Four bosons in a double well, in one dimension

Four bosons (ħ = m = 1) move in the continuum on the whole line, in the potential v(x) = −4 exp(−(x + 1)²/0.5625) − 4 exp(−(x − 1)²/0.5625). They have the softened dipolar repulsion w(r) = 1/(r² + 0.5625)^(3/2). E is the lowest level.

Bounds, including those on v, orbital energies and Onsager's cost, are rounded outwards (lower ones down, upper ones up). Gaps and the percentage recovered come from the printed numbers.

Cutting the line at ±7 with Neumann conditions can only lower E, and v ≥ −0.001 outside. With one, two, three or four particles out there, their repulsion dropped and the rest bounded as below, the energy is at least −6.138 − 0.001 = −6.139, −4.884 − 2 × 0.001 = −4.886, −2.669 − 3 × 0.001 = −2.672 or −4 × 0.001 = −0.004. So a lower bound for |x| < 7 holds on the whole line, up to −6.139.

Inside the cuts, orbitals 1 to 7 have energies of at least −2.669, −2.311, −0.455, 0.015, 0.052, 0.198, 0.424. Dropping w gives E ≥ −4 × 2.669 = −10.676.

Onsager: w is positive definite, so the four particles with countercharges 1.3 and 1.3 at −1 and 1 have energy ≥ 0, self-terms included. In place of their repulsion, v gains 1.3w(|x + 1|) + 1.3w(|x − 1|), at a cost of ½(4 + 1.3² + 1.3²)w(0) + 1.69w(2) ≤ 8.921. The new levels inside the cuts give E ≥ −4 × 0.406 − 8.921 = −10.545, recovering 3% of w's effect (about 3.92).

A preliminary trial state gives E ≤ −6.73. Bazley's inequality w ≥ P[P(w + c)⁻¹P]⁻¹P − c holds for any projection P and shift c > 0. If P keeps the orbital products with energy under the cutoff −6.73 + 6c, all others stay at or above −6.73, and a finite matrix gives the bound. Projected singly, the pairs in the orbitals (1,1,1,1), even or odd under exchange, would trade means for harmonic means:
pair | number | ⟨w⟩ | 1/⟨1/(w + 0.2)⟩ − 0.2
(1,1) even | 6 | 0.850 | 0.360
First order is about −10.676 + 6 × 0.850 ≈ −5.576. The cutoff −5.53 keeps 46 states and gives −7.212. The best trial state's main configurations in the first eight orbitals have these uncertified weights.
orbitals | energy | in that matrix's lowest state | in the best trial state (hard-wall orbitals)
(1,1,1,1) | −4 × 2.669 = −10.676 | 0.6211 | 0.6238
(1,1,2,2) | −2 × 2.669 − 2 × 2.311 = −9.960 | 0.1987 | 0.1828
(1,1,1,3) | −3 × 2.669 − 0.455 = −8.462 | 0.0741 | 0.0818
(2,2,2,2) | −4 × 2.311 = −9.244 | 0.0929 | 0.0706
(1,1,1,7) | −3 × 2.669 + 0.424 = −7.583 | 0.0008 | 0.0043
(1,2,2,3) | −2.669 − 2 × 2.311 − 0.455 = −7.746 | 0.0052 | 0.0033
all others | – | 0.0072 | 0.0334

Rayleigh–Ritz with walls at ±7 gives upper bounds, and gaps are relative to w's effect, 3.92.
c | cutoff | Neumann states | lower | upper | gap | time
0.2 | −5.53 | 46 | −7.22 | −6.67 | 14% | 70 ms
0.5 | −3.73 | 128 | −6.95 | −6.73 | 5.6% | 0.097 s
1 | −0.73 | 454 | −6.830 | −6.753 | 2.0% | 0.22 s
1.5 | 2.27 | 1239 | −6.791 | −6.759 | 0.82% | 1.1 s
At the fixed cutoff −0.73, c = 0.05 gives −6.970, c = 0.5 gives −6.862, c = 1 gives −6.830 and c = 1.1 gives only the omitted states' −0.73 − 6 × 1.1 = −7.33. Altogether −6.791 ≤ E ≤ −6.759.

Other repulsions give:
w | E
0.1/(r² + 0.5625)^(3/2) | [−10.1943, −10.1926]
0.25/(r² + 0.5625)^(3/2) | [−9.5431, −9.5361]
0.5/(r² + 0.5625)^(3/2) | [−8.575, −8.532]
1.5/(r² + 0.5625)^(3/2) | [−5.39, −5.23]